Weighted clusters for the spin-1 Heisenberg model on the trellis lattice, J = (1, 0.3, 0.5)

Spins 1 sit on the infinite trellis lattice (3³.4²). Its 2D cell has two sites (A1, A2), and A1(1,0) is A1 shifted by (1,0) cells. Each cell's five bonds form three symmetry classes:
class 1, J₁ = 1: A1–A1(1,0), A2–A2(1,0) (making chains)
class 2, J₂ = 0.3: A1–A2, A1–A2(1,0) (making chains)
class 3, J₃ = 0.5: A1–A2(0,1) (making dimers)
H = Σ J Sᵢ·Sⱼ counts each bond once, with ħ = 1. Bound the ground-state energy per site, e.

Bounds are rounded outwards (lower ones down, upper ones up). Unless stated otherwise, gaps and percentages come from the printed numbers.

Let c₁, c₂, c₃ be the means of ⟨S·S⟩ over each class. Then e = c₁ + 0.3 c₂ + 0.25 c₃. Adding angular momenta shows 2c₁ ≥ −3 on a two-arm star (A1, A1(1,0), A1(−1,0)), 2c₁ + c₃ ≥ −4 on a three-arm star (A1, A1(1,0), A1(−1,0), A2(0,1)) and c₁ + 2c₂ ≥ −3 on a triangle (A1, A2, A2(1,0)). Multiplying by 0.175, 0.25 and 0.15 and summing gives e ≥ −1.9750.

Any state bounds e from above. These repeat a unit along the given cell vectors, perhaps with commuting or disjoint gates on top, so that interval arithmetic can evaluate them on the infinite lattice.
optimized unit | repeated by | e ≤
22 unentangled spins | (5,−1) (1,2) | −1.2507
four spins with 10 commuting gates exp(−iθSᶻSᶻ), one a bond, in local axes | (2,0) (1,−1) | −1.4996
two 10-site clusters | (4,−2) (3,1) | −1.4854
one 8-site cluster joined by two 3-site and one 2-site gate | (3,1) (1,−1) | −1.5593

For Anderson's cluster bound, spread one cell's total couplings, 2 for c₁, 0.6 for c₂ and 0.5 for c₃, over the matching terms in a cluster, to make an operator W. Averaged over its symmetry copies, ⟨W⟩ = 2e in the ground state, so e ≥ λ/2 for its lowest eigenvalue λ. The weights can be tuned, and other terms added with weights that cancel over equivalent places, since neither changes that average. These are five of 28 clusters tried with tuned weights, each the best trade-off of bound and simplicity in its size range, except IV, picked as a weaker contrast:
I, A1 with two of its five neighbours and two further sites: A1, A2, A2(1,0), A1(0,−1), A1(1,−1)
II, A1 with its five neighbours: A1, A2(0,1), A2, A2(1,0), A1(1,0), A1(−1,0)
III, A1 with its five neighbours and two further sites: A1, A2(0,1), A2, A2(1,0), A1(1,0), A1(−1,0), A1(2,0), A1(−2,0)
IV, a square with two of its ten neighbours and two further sites: A1, A1(1,0), A2(1,1), A2(0,1), A1(0,1), A2(1,0), A1(1,−1), A2(0,2)
V, A1 with its five neighbours and four further sites: A1, A2(0,1), A2, A2(1,0), A1(1,0), A1(−1,0), A2(1,1), A2(−1,1), A1(2,0), A1(−2,0)

The table has certified lower bounds on e, with the number of free weights in brackets. The gap is from a row's best bound to the best trial state's energy, relative to that energy's magnitude, 1.5593.
cluster | sites | bonds by class | equal weights | tuned weights | added pair terms | added four-site terms | gap | seconds
I | 5 | 2+2+2 | −2.0903 | −2.0903 (1) | −2.0903 (2) | none free | 34% | 0.1
II | 6 | 3+4+1 | −1.9044 | −1.7122 (2) | −1.7096 (4) | none free | 9.6% | 0.1
III | 8 | 5+4+1 | −1.9510 | −1.7013 (3) | −1.6999 (10) | −1.6984 (16) | 8.9% | 2
IV | 8 | 2+4+4 | −2.2722 | −2.0903 (1) | −2.0893 (4) | none free | 34% | 0.8
V | 10 | 7+4+3 | −1.7613 | −1.6524 (5) | −1.6371 (24) | not run | 5.0% | 29
On V, tuned weights close 54% of the gap from −1.7613 and added pair terms 7.6%. The 6 sites of II beat the 8 of IV by 0.3797.

Number the sites of V from 1 to 10. Each row's terms share its weight evenly.
for | terms | equal weight | mean in a ground state of that W | tuned weight
c₁ | 1–5, 1–6 | 4/7 | −1.207 | 1.266
c₁ | 2–7, 2–8 | 4/7 | −1.407 | 0.242
c₁ | 3–4 | 2/7 | −1.951 | 0.006
c₁ | 5–9, 6–10 | 4/7 | −1.493 | 0.486
c₂ | 1–3, 1–4 | 0.3 | −0.015 | 0.312
c₂ | 3–6, 4–5 | 0.3 | −0.281 | 0.288
c₃ | 1–2 | 1/6 | −1.040 | 0.258
c₃ | 5–7, 6–8 | 1/3 | −1.067 | 0.242
Equal weights let c₁ be −1.951 on 3–4 but −1.207 on the equivalent 1–5. Tuning gives these two terms the weights 0.0060 and 0.63, and both means become −1.349 in a mixture of the tuned W's lowest states. For total Sᶻ = 0, 1, 2, 3, 4, W's lowest levels are −3.3048, −3.3048, −3.3048, −3.2948, −3.2798, and no other sector goes below the least of them. With these rounded weights, interval Cholesky factorization proves W ≥ −3.3048, so e ≥ −1.6524.

That optimum still tells apart operators that the lattice makes equivalent. Added terms equalize the sets (a), (b) and (c) in turn, each the best of up to four tried, using seven of the 19 further free weights.
set | added terms | mean just before its turn | weight
(a) | S·S on 1–9, 1–10 | 0.863 | 0.158
(a) | S·S on 5–6 | 0.823 | −0.242
(a) | S·S on 7–8 | 0.964 | 0.084
(b) | S·S on 1–7, 1–8 | 0.836 | −0.238
(b) | S·S on 2–5, 2–6 | 0.849 | 0.057
(b) | S·S on 7–9, 8–10 | 0.927 | 0.181
(c) | (S·S)² on 1–5, 1–6 | 2.389 | 0.006
(c) | (S·S)² on 2–7, 2–8 | 2.394 | 0.001
(c) | (S·S)² on 3–4 | 3.125 | 0.004
(c) | (S·S)² on 5–9, 6–10 | 2.382 | −0.011
The eight earlier weights are now 1.238, 0.086, 0.015, 0.661, 0.296, 0.304, 0.15, 0.35. With this rounding, W ≥ −3.2780, so e ≥ −1.6390, a gain of 0.0134. With unrounded weights, the three steps bring 44%, 48% and 8% of the gain. The table's −1.6371 comes from a separate certificate, with all 24 free weights tuned to seven decimals.

The best lower bound is the table's entry for V with added pair terms, whose certificate isn't printed. So −1.6371 ≤ e ≤ −1.5593, which is 0.3086 to 0.3864 below the unentangled state's −1.2507. Diagonalizing 12 sites with periods (2,1) (2,−2) gives an uncertified −1.6218.
uncertified mean | optimum of cluster V | best trial state | difference × coefficient in e
c₁ | −1.3360 | −1.3010 | 0.0350
c₂ | −0.1161 | −0.0054 | 0.0332
c₃ | −1.0646 | −1.0268 | 0.0095
The last column adds up to 0.0777, which differs from cluster V's gap of 0.0778 owing to rounding.

Retuning cluster III, without added terms, at other values of J₃ gives these bounds, beside its uncertified means:
J₃ | e ≥ | c₁ | c₂ | c₃
−0.1 | −1.4813 | −1.41 | −0.13 | 0.61
0.1 | −1.4961 | −1.42 | −0.11 | −0.89
0.3 | −1.5927 | −1.41 | −0.09 | −1.03
0.7 | −1.8198 | −1.36 | −0.09 | −1.23
0.9 | −1.9469 | −1.33 | −0.09 | −1.31
1.3 | −2.2236 | −1.25 | −0.10 | −1.45
Used as a trial state at another J₃, the original ground state has energy e + (0.5 c₃)(J₃ − 0.5), which can't be below that row's bound. Since e ≤ −1.5593, J₃ = 1.3 gives c₃ ≥ (−2.2236 + 1.5593)/0.4 ≥ −1.661 and J₃ = 0.1 gives c₃ ≤ (−1.4961 + 1.5593)/(−0.2) ≤ −0.316.